Rydberg blockade on a king's graph with vacancies (18 atoms), at detuning Δ = 2

18 atoms sit on a square grid of spacing 1 (dots are empty):
  .  1  .  .  2
  3  .  4  5  6
  .  .  7  8  9
 10 11 12  . 13
 14 15 16 17 18
A radius of 1.6 blockades 36 pairs. No such pair may be doubly excited. In units of half the Rabi frequency, H = −Σ σˣᵢ − Δk on the allowed configurations, where k counts excited atoms and Δ = 2. Bound the lowest energy E₀.

Bounds, including those on Hψ/ψ, ⟨k⟩ and the cliques' levels, are rounded outwards (lower ones down, upper ones up). Widths come from the printed bounds.

Keeping the blockade only inside the cliques {1,3}, {2}, {4,7}, {5,6,8,9}, {10,11,14,15}, {12,16,17}, {13,18} enlarges the space, which can only lower the energy. Each clique is then a superatom whose drive grows as √size, with lowest level −(2 + √(4 + 4×4))/2 > −3.237, −(2 + √(4 + 4×3))/2 = −3, −(2 + √(4 + 4×2))/2 > −2.733 and −(2 + √(4 + 4×1))/2 > −2.415, so E₀ ≥ −2×3.237 − 3 − 3×2.733 − 2.415 = −20.088.

Off-diagonal elements are ≤ 0, so E₀ ≥ min Hψ/ψ for any ψ > 0 (Barta). The N(k) configurations with k excitations leave at most F(k) atoms free to be excited. Take ψ = 1ᵏ. Then Hψ/ψ (last column) is lowest for an excited set that leaves the most free:
k | N | such a set | its free atoms | F | −k − 2k − F ≥
0 | 1 | {} | {1…18} | 18 | −18
1 | 18 | {3} | {2,4…18} | 16 | −19
2 | 117 | {2,3} | {4,7…18} | 13 | −19
3 | 349 | {2,3,4} | {9…18} | 10 | −19
4 | 501 | {2,3,4,9} | {10,11,12,14…18} | 8 | −20
5 | 329 | {2,3,4,9,18} | {10,11,12,14,15,16} | 6 | −21
6 | 90 | {1,2,7,9,16,18} | {10,14} | 2 | −20
7 | 8 | {1,2,7,9,10,16,18} | {} | 0 | −21
So this ψ gives E₀ ≥ −21.00. From above, ψ = 2.1ᵏ weights the rows by N×4.41ᵏ ≈ 1, 79.4, 2275, 29,932, 189,493, 548,768, 662,024, 259,514. The unrounded weights give ⟨k⟩ ≥ 5.546, so E₀ ≤ −(2 + 2/2.1)⟨k⟩ ≤ −16.37.

Now let ψ be any function of k. Barta gives E₀ ≥ −20.35 if every ratio r(k) = ψ(k+1)/ψ(k) has F(k)r(k) ≤ 20.35 − 2k − k/r(k−1). Rounding each down:
  r(0) = 20.35/18 → 1.1305
  r(1) = (20.35 − 2 − 1/1.1305)/16 → 1.0915
  r(2) = (20.35 − 4 − 2/1.0915)/13 → 1.1167
  r(3) = (20.35 − 6 − 3/1.1167)/10 → 1.1663
  r(4) = (20.35 − 8 − 4/1.1663)/8 → 1.115
  r(5) = (20.35 − 10 − 5/1.115)/6 → 0.9776
  r(6) = (20.35 − 12 − 6/0.9776)/2 → 1.1062
and finally 20.35 − 14 − 7/1.1062 ≈ 0.022 ≥ 0. This is a tridiagonal eigenproblem with squared off-diagonals (k+1)F(k) = 18, 32, 39, 40, 40, 36, 14. Rayleigh's upper bound replaces F(k) by its mean (k+1)N(k+1)/N(k), giving 18, 2²×117/18 ≈ 26.0, 3²×349/117 ≈ 26.8, 4²×501/349 ≈ 23.0, 5²×329/501 ≈ 16.4, 6²×90/329 ≈ 9.85, 7²×8/90 ≈ 4.36.

Barta's and Rayleigh's bounds, each optimized separately, with parameters counted after symmetry and widths relative to the 3.8384 that driving provably gains below −14:
  ψ(k), from the two tridiagonal eigenvalues (7 parameters): [−20.3474, −16.4988], 100%
  a factor per excited atom (17 parameters, 0.1 s): [−18.7654, −17.7891], 25%
  × a function of k (23 parameters, 0.1 s): [−18.4882, −17.7914], 18%
  × a factor per free atom (36 parameters, 0.7 s): [−17.9873, −17.8319], 4.0%
  × pair factors at distance 2 in the blockade graph (68 parameters, 3 s): [−17.9459, −17.8326], 3.0%
  eigenvector (all 1413 configurations): [−17.8385, −17.8384]

Eigenvectors also give E₀ ≥ −16.4469 at Δ = 1.75 and −19.2816 at 2.25. By concavity in Δ, the ground state's ⟨k⟩ lies between 4(17.8384 − 16.4469) = 5.566 and 4(19.2816 − 17.8384) = 5.7728.